Partition function of an Ising spin glass on the tesseract

Spins σ = ±1 on sites a to p have H = −ΣJσσ′ over 32 bonds.
J = 1: ac, ae, bd, bf, bj, cg, ef, em, fh, gh, hp, ik, jl, jn, kl, ko, np
J = −1: ab, ai, cd, ck, dh, dl, eg, fn, go, ij, im, lp, mn, mo, op
Bound ln Z at kT = 2.

Bounds are rounded outwards (lower ones down, upper ones up), and the gaps between them come from the printed numbers.

As a trial state, keep only the tree ac, ai, bd, bj, cd, cg, ck, ef, em, gh, go, hp, im, lp, mn. Correlations multiply along it, with t = tanh(1/2) = 0.4621, so the other bonds' J⟨σσ⟩ are: ab via cd, t³; ae via im, t³; bf via dcaime, −t⁷; dh via cg, t³; dl via cghp, −t⁵; eg via miac, −t⁵; fh via emiacg, t⁷; fn via em, t³; ij via acdb, −t⁵; ik via ac, t³; jl via bdcghp, t⁷; jn via bdcaim, t⁷; kl via cghp, t⁵; ko via cg, t³; mo via iacg, t⁵; np via miacgh, −t⁷; op via gh, t³. Gibbs–Bogoliubov adds (7t³ − t⁵ + t⁷)/T to 16 ln 2 + 15 ln cosh(1/2), so ln Z ≥ 13.229. Retuning the tree's correlations gives 13.608, with go moving most, to −0.86.

If a random tree contains each bond with probability ρ, then H is the mean of tree models with couplings J/ρ, and convexity bounds ln Z from above. With the three trees
ab, bf, cd, ck, dh, eg, em, fn, go, im, jl, jn, kl, mn, np
ac, ae, bd, bf, bj, dl, eg, em, fn, gh, go, hp, ik, ko, lp
ab, ai, cg, dh, dl, ef, fh, gh, ij, im, jl, kl, mn, mo, op
equally likely, ln Z ≤ 16 ln 2 + (26/3) ln cosh(3/4) + (19/3) ln cosh(3/2) ≤ 18.747. Over all 42,467,328 spanning trees, ρ is the effective resistance: 15/32 on every bond. That gives 18.373.

Any n sites can hold Σρ ≤ n − 1, and within that limit the best ρ evens out |J|/ρ. The densest part is the whole graph, with Σ|J| = 32 for 15 tree bonds. So ln Z ≤ 16 ln 2 + 15 ln cosh(16/15) ≤ 18.373, whatever the signs.

Splitting Z by the relative signs of some spins merges them into one, which feels the sum of their fields. Each line bounds one branch's ln Z with its own best ρ, after any constant ΣJσσ′/T among the merged spins.
a = f: field c + 2e + h − i − n; 15 ln 2 + 13 ln cosh(14/13) + ln cosh(1) ≤ 17.2473
a = −f: field −2b + c − h − i + n; 15 ln 2 + 13 ln cosh(14/13) + ln cosh(1) ≤ 17.2473
a = f = g: field 2c + e + 2h − i − n − o; 14 ln 2 + 11 ln cosh(12/11) + 2 ln cosh(1) ≤ 16.1231
a = f = −g: field 3e − i − n + o; 14 ln 2 + ln cosh(3/2) + 8 ln cosh(1) + 4 ln cosh(7/8) ≤ 15.3981
a = −f = g: field −2b + 2c − e − i + n − o; 14 ln 2 + 11 ln cosh(12/11) + 2 ln cosh(1) ≤ 16.1231
a = −f = −g: field −2b + e − 2h − i + n + o; 14 ln 2 + 11 ln cosh(12/11) + 2 ln cosh(1) ≤ 16.1231
a = f = g = m: field 2c + 2e + 2h − 2i − 2n − 2o; 13 ln 2 + 10 ln cosh(6/5) + 2 ln cosh(1) ≤ 15.8154
a = f = g = −m: field 2c + 2h; 13 ln 2 + 3 ln cosh(1) + 8 ln cosh(7/8) ≤ 13.0489
a = f = −g = m: field 4e − 2i − 2n; 13 ln 2 + ln cosh(2) + 3 ln cosh(1) + 8 ln cosh(7/8) ≤ 14.3739
a = f = −g = −m: field 2e + 2o; 13 ln 2 + 2 ln cosh(1) + 10 ln cosh(4/5) ≤ 12.7861
a = −f = g = m: field −2b + 2c − 2i − 2o; 13 ln 2 + 8 ln cosh(9/8) + 3 ln cosh(1) ≤ 14.5688
a = −f = g = −m: field −2b + 2c − 2e + 2n; 13 ln 2 + 12 ln cosh(1) ≤ 14.2163
a = −f = −g = m: field −2b + 2e − 2h − 2i; 13 ln 2 + 12 ln cosh(1) ≤ 14.2163
a = −f = −g = −m: field −2b − 2h + 2n + 2o; 13 ln 2 + 8 ln cosh(9/8) + 3 ln cosh(1) ≤ 14.5688
The table sums Z over these branches and those of further splits, giving each its own retuned tree for the lower bound. The spins are picked greedily for the upper bound, in an untimed search. Gaps are relative to ln Z − 16 ln 2, which by enumeration is 3.618.
spins merged | ln Z ≥ | ln Z ≤ | gap | time
af | 13.748 | 17.941 | 116% | 0.2 s
afg | 14.012 | 17.372 | 93% | 0.3 s
afgm | 14.221 | 16.660 | 67% | 0.5 s
afgmj | 14.310 | 16.308 | 55% | 0.9 s
afgmjp | 14.460 | 15.658 | 33% | 1 s
afgmjpd | 14.583 | 15.183 | 17% | 2 s
afgmjpdk | 14.708 | 14.709 | 0.028% | 0.5 s

Of 24 rings of 4 bonds, 15 are frustrated. Enumeration gives the levels −22 (×2), −18 (×70), −14 (×798), −10 (×4106), … and ln Z = 14.708. Bethe's choice ρ = 1 gives 14.934, which the bounds already show to be too high. At other temperatures, without branching, ln Z is bounded as follows.
T | tree ≥ | exact | reweighted ≤
8 | 11.20 | 11.34 | 11.62
4 | 11.58 | 12.06 | 13.13
1 | 22.90 | 23.27 | 32.91
1/2 | 44.69 | 44.70 | 64.70